A Coulomb centre in an anisotropic trap

A particle in three dimensions has H = p₁² + (4/9)p₂² + (9/4)p₃² − 2/r + 4x² + y²/16 + z², with ħ = 1 and momenta p₁, p₂, p₃ along x, y, z. Enclose its lowest energy E₀.

Bounds are rounded outwards (lower ones down, upper ones up). Gaps and percentages come from the rounded numbers as printed.

Split the coefficient of pᵢ² as sᵢ² + tᵢ². Expanding Σ‖(sᵢ∂ᵢ + κxᵢ/r)ψ‖² ≥ 0 gives Σsᵢ²pᵢ² ≥ (κ/r)Σsᵢ(1 − xᵢ²/r²) − κ², and the last sum is at least that of the two smallest sᵢ, so κ can be set to cancel the Coulomb term. The rest of each kinetic term goes to the trap, as t²p² + w²x² ≥ tw.

All of the kinetic energy: s = (1, 2/3, 3/2) needs κ = 2/(2/3 + 1) = 6/5, so E₀ ≥ −36/25 = −1.44.

One share for all axes: s = (4/5, 8/15, 6/5) leaves t = (3/5, 2/5, 9/10), and needs κ = 2/(8/15 + 4/5) = 3/2, so E₀ ≥ −9/4 + 6/5 + 1/10 + 9/10 = −1/20 = −0.05.

A share for each axis: s = (4/5, 2/3, 9/10) leaves t = (3/5, 0, 6/5), and needs κ = 2/(2/3 + 4/5) = 15/11, so E₀ ≥ −225/121 + 6/5 + 6/5 = 327/605 > 0.54.

A radial state sees the averages over the axes, (133/108)(−∇² + V) with V = 729r²/532 − 216/(133r); call the bracket's lowest level ε. The state ψ = e^(−a²r²/2) has ⟨rⁿ⁺²⟩/⟨rⁿ⟩ = (n + 3)/(2a²) and ⟨r⟩ = 2/(√π·a), and kinetic energy 3a²/2. So ⟨−∇² + V⟩ = 3a²/2 + 2187/(1064a²) − 432a/(133√π), which has a minimum near a = 1.27, and a = 5/4 gives ε ≤ 75/32 + 4374/3325 − 540/(133√π) < 1.37. Hence, from the unrounded value, E₀ ≤ (133/108)ε ≤ 129781/28800 − 5/√π < 1.69.

So 0.54 ≤ E₀ ≤ 1.69, a gap of 40% of the kinetic energy (2.91). Numerically (uncertified) E₀ ≈ 1.105. On the same scale the lower bounds −1.44, −0.05 and 0.54 miss it by 87%, 40% and 19%, and the upper by 20%.